Quantum Max Cut on a graph with 7 vertices and 15 edges

On 7 qubits, hᵢⱼ = (1 − SWAPᵢⱼ)/2 projects on a singlet. Bound the top eigenvalue λ of Σ hᵢⱼ over the 15 edges 1–2, 1–4, 1–7, 2–3, 2–5, 3–4, 3–5, 3–6, 3–7, 4–5, 4–6, 4–7, 5–6, 5–7, 6–7.

Bounds are rounded outwards (lower ones down, upper ones up). Percentages come from the printed bounds, and the share of λ that the matching achieves is rounded down.

Any state's score bounds λ from below. A maximum cut, {1,3,5,6} | {2,4,7}, misses 3–5, 3–6, 4–7, 5–6, and scores 11/2 as a product state. Singlets on the matching 1–7, 2–5, 3–6 leave 1/4 on the other edges, and score 3 + 12/4 = 6.

From above, a star of d edges has Σh ≤ (d+1)/2, so the positive parts of 2⟨h⟩ − 1 form a fractional matching. Its dual, yᵢ + yⱼ ≥ 1 with y = 1/2 on every vertex, gives λ ≤ (15 + 3.5)/2 = 9.25.

Squares of Hermitian operators are nonnegative, and expand by h² = h and {hᵢⱼ, hᵢₖ} = (hᵢⱼ + hᵢₖ − hⱼₖ)/2. Images are under the 8 symmetries generated by (1 2)(3 4)(5 7) and (4 7).
  (2 − (h₁₂ + h₁₄ + h₁₇))² = 4 − 2(h₁₂ + h₁₄ + h₁₇) − 0.5(h₂₄ + h₂₇ + h₄₇), weight 9, 2 images
  (5 − 2(h₁₄ + h₃₄ + h₄₅) − 3(h₄₆ + h₄₇))² = 25 − 6(h₁₄ + h₃₄ + h₄₅) − 7.5(h₄₆ + h₄₇) − 2(h₁₃ + h₁₅ + h₃₅) − 3(h₁₆ + h₁₇ + h₃₆ + h₃₇ + h₅₆ + h₅₇) − 4.5h₆₇, weight 2, 4 images
The weighted sum is ≥ 0, with constant 2×9×4 + 4×2×25 = 272. Dropping non-edges, each coefficient of −h should reach 36:
  1–2: 2×9×2 = 36
  1–4, 1–7, 2–3, 2–5: 9×2 + 2×6 + 2×3 = 36
  3–4, 3–7, 4–5, 5–7: 2×2×6 + 2×2×3 = 36
  3–5, 4–7: 9×0.5 + 2×2×2 + 2×2×7.5 = 42.5
  3–6, 4–6, 5–6, 6–7: 2×2×3 + 2×7.5 + 2×4.5 = 36
So λ ≤ 272/36 < 7.5556.

Diagonalization certifies 7.08433 ≤ λ ≤ 7.08434. Measured from the lower end, the stars are 31% off and these squares 6.7%. At level k of a hierarchy, a semidefinite program finds the best sum of squares of degree-k polynomials in Paulis or swaps:
  Pauli level 1 (7 moments): λ ≤ 9.3329, 32% off
  swap level 1 (30 moments): λ ≤ 7.2285, 2.0% off
  Pauli level 2 (30 moments): λ ≤ 7.1714, 1.2% off
  swap level 2 (50 moments, 0.2 s): λ ≤ 7.08434, <0.001% off

Uncertified ⟨h⟩ at swap level 1 (in brackets, the top eigenstate), for one edge of each symmetry class: 0.66 (0.60) on 1–2, 0.65 (0.67) on 1–4, 0.56 (0.65) on 3–4, 0.09 (0.00) on 3–5, 0.39 (0.30) on 3–6. The relaxation puts 7.772 on the 21 pairs within {1…7}, where a total spin ≥ 1/2 allows (7 − 1)(7 + 3)/8 = 7.5. That constraint alone gives 7.0870, closing 98% of the gap.

Total spin 7/2 scores 0. For each lower total spin S, the top eigenvalue, and its bound from swap level 1 with ⟨hS²⟩ = S(S+1)⟨h⟩ imposed:
  S = 5/2, irrep [6,1], dimension 7 − 1 = 6: x/2 ≈ 3.366, where x² − 10x + 22 = 0; bound 3.367
  S = 3/2, irrep [5,2], dimension 21 − 7 = 14: x/2 ≈ 5.727, where x⁴ − 32x³ + 370x² − 1818x + 3156 = 0; bound 5.731
  S = 1/2, irrep [4,3], dimension 35 − 21 = 14: x/2 ≈ 7.084, where x³ − 32x² + 330x − 1096 = 0; bound 7.087
Only S = 1/2 has a bound reaching λ.

By the printed squares alone, the matching achieves 6/7.5556 ≥ 79.4% of λ.